H in an anisotropic trap, m = 2: a lower bound from the local energy, built term by term

An electron moves at distance r from a charge 1 fixed at the origin, and at distance ρ from the z axis. A harmonic trap centred on the origin has frequency 0.04 along z and 0.01 across. E is the lowest level with angular momentum 2 about the z axis. In atomic units
  H = −∇²/2 + V, with V = −1/r + ρ²/20000 + z²/1250.
A large variational calculation gives E ≈ −0.0417512 (computed). The task is to prove a lower bound without a basis set.

The configurations are 0 ≤ ρ ≤ r, and V = −1/r + r²/1250 − 3ρ²/4000. The lowest state is unique and has no nodes beyond those that its symmetry forces, so it is χ times a function of r and ρ, where χ = (x + iy)². As ∇²χ = 0, ∇²(χf) = χΔf, where Δf = ∇²f + 2∇χ·∇f/χ. Then
  |∇r|² = 1, |∇ρ|² = 1, ∇r·∇ρ = ρ/r, Δr = 6/r, Δρ = 5/ρ.

The local energy of φ = χ exp(−S) is
  W = Hφ/φ = V + ΔS/2 − |∇S|²/2.
For any state ψ of this form, integration by parts gives ⟨ψ|H − W|ψ⟩ = ∫|∇ψ − ψ∇φ/φ|²/2 ≥ 0, so E ≥ inf W (Barta's inequality). Here S must be finite inside the region. It may have cusps, but no kink across a surface, which would add a delta function to W. W is concave in the coefficients of S, so optimizing them is a convex problem with one constraint for each configuration, and only a few constraints are active. Adding a multiple of f to S changes W at the rate Δf/2 − ∇S·∇f. It can raise the best bound by at most its coefficient times the sum of these rates, weighted by the active constraints' Lagrange multipliers. Limits are for ε → 0⁺. Where W diverges, the constraint is that its leading coefficient is not negative, and the rates are those of that coefficient. The rates use the printed coefficients. Multipliers and optimized values are only computed. The multipliers add up to 1, apart from those where W diverges, and negligible ones are left out. “Proved” means that W ≥ the bound, with its denominators cleared, was verified rigorously for all configurations by Bernstein subdivision. Proved bounds are rounded down, and the gaps and their percentages come from the bounds and E as printed.

Start with S = αr, for which
  W = (3α − 1)/r − α²/2 + r²/1250 − 3ρ²/4000.
With α = 0.35, E ≥ −0.0519 is proved, which leaves a gap of 0.010 to the computed E.
At the optimum, the active constraint is:
  (1) r = 8.5, ρ = 8.5 (perpendicular to the axis): multiplier 1
Constraint (1) lies on r = ρ, where
  W = (3α − 1)/ρ − α²/2 + ρ²/20000.

Each new term comes from a scan of simple ones, with constants sized from the variational wave function. Every candidate in turn is added, with all the coefficients roughly optimized, and one is picked by how much of the gap it closes, with a penalty for a long Δf. The other candidates shown are sampled afterwards, favouring those that gain, but leaving out any that beat it or nearly tie. Pairs of the candidates shown are tried too, though some may be skipped. A pair is kept only if it looks clearly better than those tried that include the term picked and have no tiny coefficient. The search also tries dropping a term that it added earlier, or changing any constant in it. These tries are reported only when they are adopted.

Round 1. About 70 candidates are tried for a term βf, including these:
  f = ρ²/(300 + r²), Δf = 12/(300 + r²) − 22ρ²/(300 + r²)² + 8r²ρ²/(300 + r²)³.
  f = ln(100 + ρ²), Δf = 12/(100 + ρ²) − 4ρ²/(100 + ρ²)².
  f = r(r² − ρ²)/(10 + r), Δf = 12r/(10 + r) − 10ρ²/(r(10 + r)) − 12r²/(10 + r)² + 12ρ²/(10 + r)² + 2r³/(10 + r)³ − 2rρ²/(10 + r)³.
  f = r²ρ²/(300 + r²), Δf = 12r²/(300 + r²) + 22ρ²/(300 + r²) − 30r²ρ²/(300 + r²)² + 8r⁴ρ²/(300 + r²)³.
Two more from the sample are left out, because their weighted sums of rates are unreliable.
With all the coefficients optimized again:
  f | rate at (1) | best β | bound
  ρ²/(300 + r²) | −0.0021 | −1.8 | −0.0479
  ln(100 + ρ²) | −0.0046 | −0.52 | −0.0493
  r(r² − ρ²)/(10 + r) | 0.46 | 0.016 | −0.0444
  r²ρ²/(300 + r²) | 0.68 | 0.0019 | −0.0505
Keep r(r² − ρ²)/(10 + r), so that S = αr + βr(r² − ρ²)/(10 + r).
With β = 0.0162 and α = 0.36, E ≥ −0.0445 is proved, which leaves a gap of 0.0027.
At the optimum, the active constraints are:
  (1) r = 7.9, ρ = 7.9 (perpendicular to the axis): multiplier 0.94
  (2) r = 11, ρ = 0 (along the axis): multiplier 0.06
Constraint (2) lies on ρ = 0, where
  W = (3α − 1)/r + r²/1250 + 6βr/(10 + r) − 6βr²/(10 + r)² + βr³/(10 + r)³ − (α + 3βr²/(10 + r) − βr³/(10 + r)²)²/2.

Round 2. About 70 candidates are tried for a term γf, including these:
  f = ρ³/(3 + r)², Δf = 21ρ/(3 + r)² − 24ρ³/(r(3 + r)³) + 6ρ³/(3 + r)⁴.
  f = ln(30 + r), Δf = 6/(r(30 + r)) − 1/(30 + r)².
  f = ρ³/(30 + r)², Δf = 21ρ/(30 + r)² − 24ρ³/(r(30 + r)³) + 6ρ³/(30 + r)⁴.
  f = ρ⁴/(10 + r)², Δf = 32ρ²/(10 + r)² − 28ρ⁴/(r(10 + r)³) + 6ρ⁴/(10 + r)⁴.
  f = r²ρ²/(100 + r²), Δf = 12r²/(100 + r²) + 22ρ²/(100 + r²) − 30r²ρ²/(100 + r²)² + 8r⁴ρ²/(100 + r²)³.
With all the coefficients optimized again:
  f | rates at (1), (2) | weighted sum | best γ | bound
  ρ³/(3 + r)² | −0.069, 0 | −0.065 | −0.0083 | −0.04393
  ln(30 + r) | 0.00017, −0.0081 | −0.00033 | −4.1 | −0.04321
  ρ³/(30 + r)² | 0.0043, 0 | 0.0040 | 0.18 | −0.04365
  ρ⁴/(10 + r)² | 0.30, 0 | 0.28 | 0.0030 | −0.04354
  r²ρ²/(100 + r²) | 1.0, 3.3 | 1.1 | 0.0016 | −0.04264
Keep r²ρ²/(100 + r²), so that S = αr + βr(r² − ρ²)/(10 + r) + γr²ρ²/(100 + r²).
With γ = 0.0016, β = 0.0173 and α = 0.3463, E ≥ −0.04267 is proved, which leaves a gap of 0.00092.
At the optimum, the active constraints are:
  (1) r = 11.5, ρ = 11.5 (perpendicular to the axis): multiplier 0.55
  (2) r = 5.4, ρ = 5.4 (perpendicular to the axis): multiplier 0.41
  (3) r = 13, ρ = 0 (along the axis): multiplier 0.04

Round 3. About 70 candidates are tried for a term δf, including these:
  f = ln(10 + r), Δf = 6/(r(10 + r)) − 1/(10 + r)².
  f = ln(3 + ρ), Δf = 5/(ρ(3 + ρ)) − 1/(3 + ρ)². It makes εW → 5δ/6 at r = 5 + ε, ρ = ε, so δ ≥ 0.
  f = ρ³/(3 + r), Δf = 21ρ/(3 + r) − 12ρ³/(r(3 + r)²) + 2ρ³/(3 + r)³.
  f = ρ²/(30 + ρ), Δf = 12/(30 + ρ) − 9ρ/(30 + ρ)² + 2ρ²/(30 + ρ)³.
  f = ρ³/r, Δf = 21ρ/r − 10ρ³/r³.
  f = ρ²/(3 + r), Δf = 12/(3 + r) − 10ρ²/(r(3 + r)²) + 2ρ²/(3 + r)³.
  f = ρ⁴/(10 + r)⁴, Δf = 32ρ²/(10 + r)⁴ − 56ρ⁴/(r(10 + r)⁵) + 20ρ⁴/(10 + r)⁶.
With all the coefficients optimized again:
  f | rates at (1), (2), (3) | weighted sum | best δ | bound
  ln(10 + r) | −0.00645, 0.0110, −0.0194 | 0.00019 | no gain (meaning under about 1% of what is left to gain)
  ln(3 + ρ) | −0.013, 0.0060, +∞ | +∞ | 0.0052 | −0.04261
  ρ³/(3 + r) | −2.5, 1.6, 0 | −0.72 | −0.0012 | −0.04214
  ρ²/(30 + ρ) | −0.063, 0.051, 0.2 | −0.0057 | −0.015 | −0.04260
  ρ³/r | −3.2, 1.7, 0 | −1.1 | −0.00077 | −0.04209
  ρ²/(3 + r) | −0.18, 0.073, 0.38 | −0.054 | −0.0082 | −0.04237
  ρ⁴/(10 + r)⁴ | −0.0026, 0.0013, 0 | −0.00090 | −0.57 | −0.04218
Keep ρ³/r, so that S = αr + βr(r² − ρ²)/(10 + r) + γr²ρ²/(100 + r²) + δρ³/r.
With δ = −0.0008, γ = 0.0023, β = 0.01674 and α = 0.3513, E ≥ −0.0421 is proved, which leaves a gap of 0.00035.
At the optimum, the active constraints are:
  (1) r = 5.2, ρ = 5.2 (perpendicular to the axis): multiplier 0.36
  (2) r = 9.2, ρ = 7.6 (at 56° to the axis): multiplier 0.32
  (3) r = 12.7, ρ = 12.7 (perpendicular to the axis): multiplier 0.32

Round 4. About 60 candidates are tried for a term ηf, including these:
  f = ln(100 + r²), Δf = 14/(100 + r²) − 4r²/(100 + r²)².
  f = (r² − ρ²)²/r², Δf = −10 + 32ρ²/r² − 22ρ⁴/r⁴.
  f = ρ⁴/(3 + r)⁴, Δf = 32ρ²/(3 + r)⁴ − 56ρ⁴/(r(3 + r)⁵) + 20ρ⁴/(3 + r)⁶.
  f = rρ²/(10 + r), Δf = 12r/(10 + r) + 10ρ²/(r(10 + r)) − 12ρ²/(10 + r)² + 2rρ²/(10 + r)³.
With all the coefficients optimized again:
  f | rates at (1), (2), (3) | weighted sum | best η | bound
  ln(100 + r²) | 0.023, −0.0092, −0.015 | 0.00054 | no gain
  (r² − ρ²)²/r² | 0, −0.36, 0 | −0.12 | −0.000073 | −0.04209
  ρ⁴/(3 + r)⁴ | −0.00248, 0.0105, −0.0101 | −0.00076 | −0.061 | −0.04205
  rρ²/(10 + r) | 1.44, 0.721, −2.15 | 0.061 | 0.0044 | −0.04200
Keep rρ²/(10 + r), so that S = αr + βr(r² − ρ²)/(10 + r) + γr²ρ²/(100 + r²) + δρ³/r + ηrρ²/(10 + r).
With η = 0.004, δ = −0.0012, γ = −0.00008, β = 0.01715 and α = 0.3456, E ≥ −0.04201 is proved, which leaves a gap of 0.00026.
At the optimum, the active constraints are:
  (1) r = 9.9, ρ = 9.02 (at 66° to the axis): multiplier 0.52
  (2) r = 5.4, ρ = 5.4 (perpendicular to the axis): multiplier 0.37
  (3) r = 16.5, ρ = 16.5 (perpendicular to the axis): multiplier 0.11

Round 5. The term r²ρ²/(100 + r²) now adds little, as the others alone can reach −0.042001.
Drop it, so that S = αr + βr(r² − ρ²)/(10 + r) + δρ³/r + ηrρ²/(10 + r).
With η = 0.004, δ = −0.00129, β = 0.017 and α = 0.3459, E ≥ −0.04202 is proved, which leaves a gap of 0.00027.
At the optimum, the active constraints are:
  (1) r = 9.8, ρ = 8.9 (at 65° to the axis): multiplier 0.51
  (2) r = 5.3, ρ = 5.3 (perpendicular to the axis): multiplier 0.36
  (3) r = 15.3, ρ = 15.3 (perpendicular to the axis): multiplier 0.13

Round 6. About 60 candidates are tried for a term γf, including these:
  f = (r² − ρ²)²/r².
  f = (r² − ρ²)/(3 + r)², Δf = 2/(3 + r)² − 20r/(3 + r)³ + 20ρ²/(r(3 + r)³) + 6r²/(3 + r)⁴ − 6ρ²/(3 + r)⁴.
  f = (r² − ρ²)/(3 + r), Δf = 2/(3 + r) − 10r/(3 + r)² + 10ρ²/(r(3 + r)²) + 2r²/(3 + r)³ − 2ρ²/(3 + r)³.
  f = ρ⁴/(10 + r)³, Δf = 32ρ²/(10 + r)³ − 42ρ⁴/(r(10 + r)⁴) + 12ρ⁴/(10 + r)⁵.
  f = r²/(100 + r²), Δf = 14/(100 + r²) − 22r²/(100 + r²)² + 8r⁴/(100 + r²)³.
With all the coefficients optimized again:
  f | rates at (1), (2), (3) | weighted sum | best γ | bound
  (r² − ρ²)²/r² | 0.31, 0, 0 | 0.16 | 0.00022 | −0.041980
  (r² − ρ²)/(3 + r)² | −0.0050, 0.015, 0.0030 | 0.0032 | 0.051 | −0.041876
  (r² − ρ²)/(3 + r) | −0.069, 0.12, 0.055 | 0.015 | 0.0073 | −0.041927
  ρ⁴/(10 + r)³ | 0.0138, 0.0308, −0.112 | 0.0036 | 0.024 | −0.041957
  r²/(100 + r²) | −0.00745, 0.0146, −0.00707 | 0.00054 | 0.068 | −0.041978
Keep (r² − ρ²)/(3 + r)², so that S = αr + βr(r² − ρ²)/(10 + r) + δρ³/r + ηrρ²/(10 + r) + γ(r² − ρ²)/(3 + r)².
With γ = 0.05, η = 0.0032, δ = −0.00062, β = 0.0176 and α = 0.34203, E ≥ −0.041879 is proved, which leaves a gap of 0.00013.

In all, S = 0.34203r + 0.0176r(r² − ρ²)/(10 + r) − 0.00062ρ³/r + 0.0032rρ²/(10 + r) + 0.05(r² − ρ²)/(3 + r)²
gives E ≥ −0.041879. The gap is 1.3% of the first one. Optimized, all the terms give −0.041876, and leaving out one that was added earlier would give:
  without r(r² − ρ²)/(10 + r): −0.0456
  without ρ³/r: −0.04233
  without rρ²/(10 + r): −0.0441